Bottom of the lowest band, from local energies, in a hexagonal lattice with space group P6̄c2

A particle in the infinite continuum has H = −∇² + V, where

V = −0.2 C₁ + 0.2 C₂
C₁ = sin x − sin y − sin(x − y)
C₂ = [sin(2x − y) − sin(x − 2y) − sin(x + y)] sin z

The coordinates are the phases bᵢ·r of the cell's reciprocal basis, so ∇² = ∂x² + ∂x∂y + ∂y² + 0.25∂z², with energies in units of ħ²b₁²/2m. Reciprocal vectors G = (h, j, l) have integer entries, and |G|² = h² + hj + j² + 0.25l². Bound the least energy E₀, which is measured from V's mean.

Bounds are rounded outwards (lower ones down, upper ones up). Percentages come from the printed numbers.

Term by term V ≥ −(0.2×3 + 0.2×3) = −1.2, and subdividing the cell proves V ≥ v = −0.583. To improve on E₀ ≥ −0.583, write H = (∇ + ∇S)†·(∇ + ∇S) + ε, with S real and periodic. Here ε = V + ∇²S − |∇S|² is the local energy of exp(−S). The first term is nonnegative and annihilates exp(−S), so min ε ≤ E₀ ≤ max ε (Barta).

Build S from C₁ and C₂. Each symmetrized wave C below has −∇²C = tC, so its coefficient in ∇Cᵢ·∇Cⱼ is that in CᵢCⱼ times (tᵢ + tⱼ − t)/2.

wave | t | size at most
C₁ | 1 | 3
C₂ | 3.25 | 3
C₃ = cos x + cos y + cos(x − y) | 1 | 3
C₄ = cos 2z | 1 | 1
C₅ = cos(2x − y) + cos(x − 2y) + cos(x + y) | 3 | 3
C₆ = cos 2x + cos 2y + cos(2x − 2y) | 4 | 3
C₇ = [cos(2x − y) + cos(x − 2y) + cos(x + y)] cos 2z | 4 | 3
C₈ = [cos(3x − 2y) − cos(3x − y) − cos(2x − 3y) + cos(2x + y) + cos(x − 3y) − cos(x + 2y)] sin z | 7.25 | 6
C₉ = cos 3x + cos 3y + cos(3x − 3y) | 9 | 3
C₁₀ = [cos 3x + cos 3y + cos(3x − 3y)] cos 2z | 10 | 3
C₁₁ = cos(4x − 2y) + cos(2x − 4y) + cos(2x + 2y) | 12 | 3
C₁₂ = [cos(4x − 2y) + cos(2x − 4y) + cos(2x + 2y)] cos 2z | 13 | 3

C₁² = 3/2 − C₃ + C₅ − (1/2) C₆, so |∇C₁|² = 3/2 − (1/2) C₃ − (1/2) C₅ + (1/2) C₆
C₁C₂ = (1/2) C₈, so ∇C₁·∇C₂ = −(3/4) C₈
C₂² = 3/4 − (3/4) C₄ − (1/2) C₅ + (1/2) C₇ + (1/2) C₉ − (1/2) C₁₀ − (1/4) C₁₁ + (1/4) C₁₂, so |∇C₂|² = 39/16 − (33/16) C₄ − (7/8) C₅ + (5/8) C₇ − (5/8) C₉ + (7/8) C₁₀ + (11/16) C₁₁ − (13/16) C₁₂

For S = s₁C₁ + s₂C₂, ε has mean −1.5 s₁² − 2.4375 s₂², and its terms include C₁ times −0.2 − s₁ and C₂ times 0.2 − 3.25 s₂.

The coefficients −0.2 and 4/65 would make ∇²S cancel V. Tuned for a term-by-term estimate, S = −0.2 C₁ + 0.061 C₂ gives
ε = −0.0690699375 + 0.00175 C₂ + 0.02 C₃ + 0.0076745625 C₄ + 0.023255875 C₅ − 0.02 C₆ − 0.002325625 C₇ − 0.0183 C₈ + 0.002325625 C₉ − 0.003255875 C₁₀ − 0.0025581875 C₁₁ + 0.0030233125 C₁₂.
The waves add up to at most 0.35296 in size, so E₀ ≥ −0.4221.

Tuned for the true minimum, S = −0.15 C₁ + 0.053 C₂ gives
ε = −0.0405969375 − 0.05 C₁ + 0.02775 C₂ + 0.01125 C₃ + 0.0057935625 C₄ + 0.013707875 C₅ − 0.01125 C₆ − 0.001755625 C₇ − 0.011925 C₈ + 0.001755625 C₉ − 0.002457875 C₁₀ − 0.0019311875 C₁₁ + 0.0022823125 C₁₂.
At (π, 3π/2, π/2), ε ≈ −0.1309, and subdivision proves −0.1514 ≤ ε ≤ 0.130 everywhere.

Since min ε is concave in S, it can be maximized numerically, and then proved by subdivision. The listed waves join S in order of their terms' sizes in the last ε above. The shortfall is measured from the upper end of −0.06814 ≤ E₀ ≤ −0.06813, which Ritz's method and a Schur complement give in 543 fully symmetric functions (the ground state is positive, so it has that symmetry).

waves in S | rounded coefficients of C₁, C₂ | E₀ ≥ | relative shortfall | time
C₁ and C₂ | −0.15, 0.053 | −0.1514 | 122% | 0.1 s
+ C₅, C₈ | −0.17, 0.057 | −0.1398 | 105% | 0.4 s
+ C₃, C₆, C₁₀ | −0.19, 0.059 | −0.0995 | 46% | 0.5 s
+ C₄, C₇, C₉, C₁₁, C₁₂ | −0.19, 0.060 | −0.0795 | 17% | 0.6 s
+ 12 more from the previous row's ε | −0.19, 0.061 | −0.0735 | 7.9% | 1.0 s

Add one wave to C₁ and C₂ and optimize again, for six of the ten others. C₃ with a rounded coefficient of 0.028 gives E₀ ≥ −0.1281 (removing 28% of the shortfall), C₅ with 0.0062 gives −0.1415 (12%), C₆ with −0.0027 gives −0.1369 (17%) and C₁₀ with −0.00082 gives −0.1460 (6.5%). C₈ and C₁₂ each remove little or nothing.

Second-order perturbation theory gives −0.2²×(3/2)/1 − 0.2²×(3/4)/3.25 ≈ −0.06923, which is provably too low, by about 1.6% of |E₀|.